Ground-state bootstrap of coupled anharmonic modes

On the whole of ℝ², with ħ = 1, H = ½(p_x² + p_y²) + V and
  V = 2x² + 0.5x⁴ + 0.1y⁴ − 0.1x²y² + 0.1y.
Bound the ground energy E₀ on both sides.

Bounds, including derived ones, are rounded outwards (lower ones down, upper ones up). Widths and growth factors come from the printed numbers, and keep two significant digits.

The ground state is invariant under x → −x. The partial derivatives of V are
  V_x = 2x³ − 0.2xy² + 4x
  V_y = −0.2x²y + 0.4y³ + 0.1
Stationarity, ⟨[H, O]⟩ = 0, gives
  O = xp_x: ⟨p_x²⟩ = 2⟨x⁴⟩ − 0.2⟨x²y²⟩ + 4⟨x²⟩
  O = yp_y: ⟨p_y²⟩ = −0.2⟨x²y²⟩ + 0.4⟨y⁴⟩ + 0.1⟨y⟩
  O = p_y: −0.2⟨x²y⟩ + 0.4⟨y³⟩ + 0.1 = 0
So E₀ = ⟨ε⟩, with ε = 1.5x⁴ − 0.3x²y² + 0.3y⁴ + 4x² + 0.15y.

Every state has ⟨O†O⟩ ≥ 0, and the ground state also has ⟨O†[H, O]⟩ ≥ 0, as O cannot lower its energy. For O = ∂_x + W, with a polynomial W, these are ⟨P⟩ ≥ 0 and ⟨N⟩ ≥ 0, where
  P = xV_x + W² − W_x, N = ½V_xx − 2WV_x + 0.5|∇W|², and likewise in the other variables.

From below:
  O = ∂_x + 2.1x: P₁ = 2x⁴ − 0.2x²y² + 8.41x² − 2.1
  O = ∂_y + 0.1 + 0.6y − 0.1y²: P₂ = −0.2x²y² + 0.41y⁴ − 0.12y³ + 0.34y² + 0.42y − 0.59
  ε − 0.5P₁ − 0.5P₂ = 0.5x⁴ − 0.1x²y² + 0.095y⁴ + 0.06y³ − 0.205x² − 0.17y² − 0.06y + 1.345
This equals 1.2 + vᵀGv, where the positive pivots of G's Gaussian elimination show that it is a sum of squares:
  v = (y², x², y, 1), G = [0.095, −0.05, 0.03, −0.092; −0.05, 0.5, 0, −0.1025; 0.03, 0, 0.014, −0.03; −0.092, −0.1025, −0.03, 0.145], pivots ≈ 0.095, 0.47, 0.0040, 0.0037
Hence E₀ ≥ 1.2.

From above:
  O = ∂_x + 2.3x: N₃ = −9.2x⁴ + 0.92x²y² − 15.4x² − 0.1y² + 4.645
  O = ∂_y + 1.2y: N₄ = 0.48x²y² − 0.96y⁴ − 0.1x² + 0.6y² − 0.24y + 0.72
  −ε − 0.24N₃ − 0.42N₄ + 0.11V_y = 0.708x⁴ − 0.1224x²y² + 0.1032y⁴ − 0.022x²y + 0.044y³ − 0.262x² − 0.228y² − 0.0492y − 1.4062
This equals −1.61 + vᵀGv:
  v = (y², x², y, 1), G = [0.1032, −0.0612, 0.022, −0.117; −0.0612, 0.708, −0.011, −0.131; 0.022, −0.011, 0.006, −0.0246; −0.117, −0.131, −0.0246, 0.2038], pivots ≈ 0.10, 0.67, 0.0013, 0.011
Hence E₀ ≤ 1.61.

Give weight 1 to x and y and weight 2 to each momentum. Both conditions, for all O up to a total weight, and stationarity, for products of two such O, form a semidefinite program in the moments. Its least and greatest ⟨H⟩ bound E₀, and its duals are checked exactly. The width between the bounds is relative to the zero-point energy, E₀ − min V ≈ 1.41.

constraints | free moments | lower | upper | width | seconds
⟨V⟩ with position moments only | 8 | −0.0473 | none | — | 0.02
weight 2, without ⟨O†[H, O]⟩ ≥ 0 | 7 | 1.22 | none | — | 0.03
weight 2 (8 operators) | 10 | 1.22 | 1.60 | 0.27 | 0.04
weight 3 (16 operators) | 20 | 1.3662 | 1.382 | 0.011 | 0.08
weight 4 (30 operators) | 30 | 1.3675241 | 1.36778 | 1.8×10⁻⁴ | 0.2
weight 5 (50 operators) | 48 | 1.36753058 | 1.36753095 | 2.6×10⁻⁷ | 0.7

Trial states give E₀ ≤ 1.36764 (Hartree product) and E₀ ≤ 1.36753061 (44 oscillator states a variable). The bootstrap's upper bound passes the first at weight 5.

With constraints left out at weight 4, each bound's distance from the opposite end of the best interval, [1.36753058, 1.36753061], grows by the factor in brackets:

restriction | lower | upper
momenta appear in no product | 1.3642 (×510) | 1.60 (×930)
no product of two momenta | 1.367480 (×7.8) | 1.36782 (×1.2)
⟨O†[H, O]⟩ ≥ 0 only to weight 3, stationarity kept | 1.3663 (×190) | 1.381 (×54)
no O of weight 4 acts on x | 1.36741 (×19) | 1.3712 (×15)
no O of weight 4 acts on y | 1.3662 (×200) | 1.380 (×50)

The same constraints bound other means. The further columns are uncertified.

mean of | certified at weight 4 | a loose optimum at weight 2, without ⟨O†[H, O]⟩ ≥ 0 | Hartree product state
y | [−0.16193, −0.16093] | −0.098 | −0.16
x² | [0.22063, 0.22066] | 0.2410 | 0.22
y² | [0.6518, 0.6540] | 0.90 | 0.65
x²y² | [0.14586, 0.14638] | 0.22 | 0.14
x⁴ | [0.14104, 0.14110] | 0.05810 | 0.14
p_x² | [1.13546, 1.13554] | 1.04 | 1.14

The loose optimum has ⟨x⁴⟩/⟨x²⟩² = 1.00, as if |x| took a single value, while the true ratio is in [2.896, 2.899]. The covariance of x² and y² is in [0.0015, 0.0026], so they are correlated. The harmonic approximation min V + ½Σω, with min V ≈ −0.0472 and ω ≈ 0.690, 1.980, gives 1.2878, which is provably too low.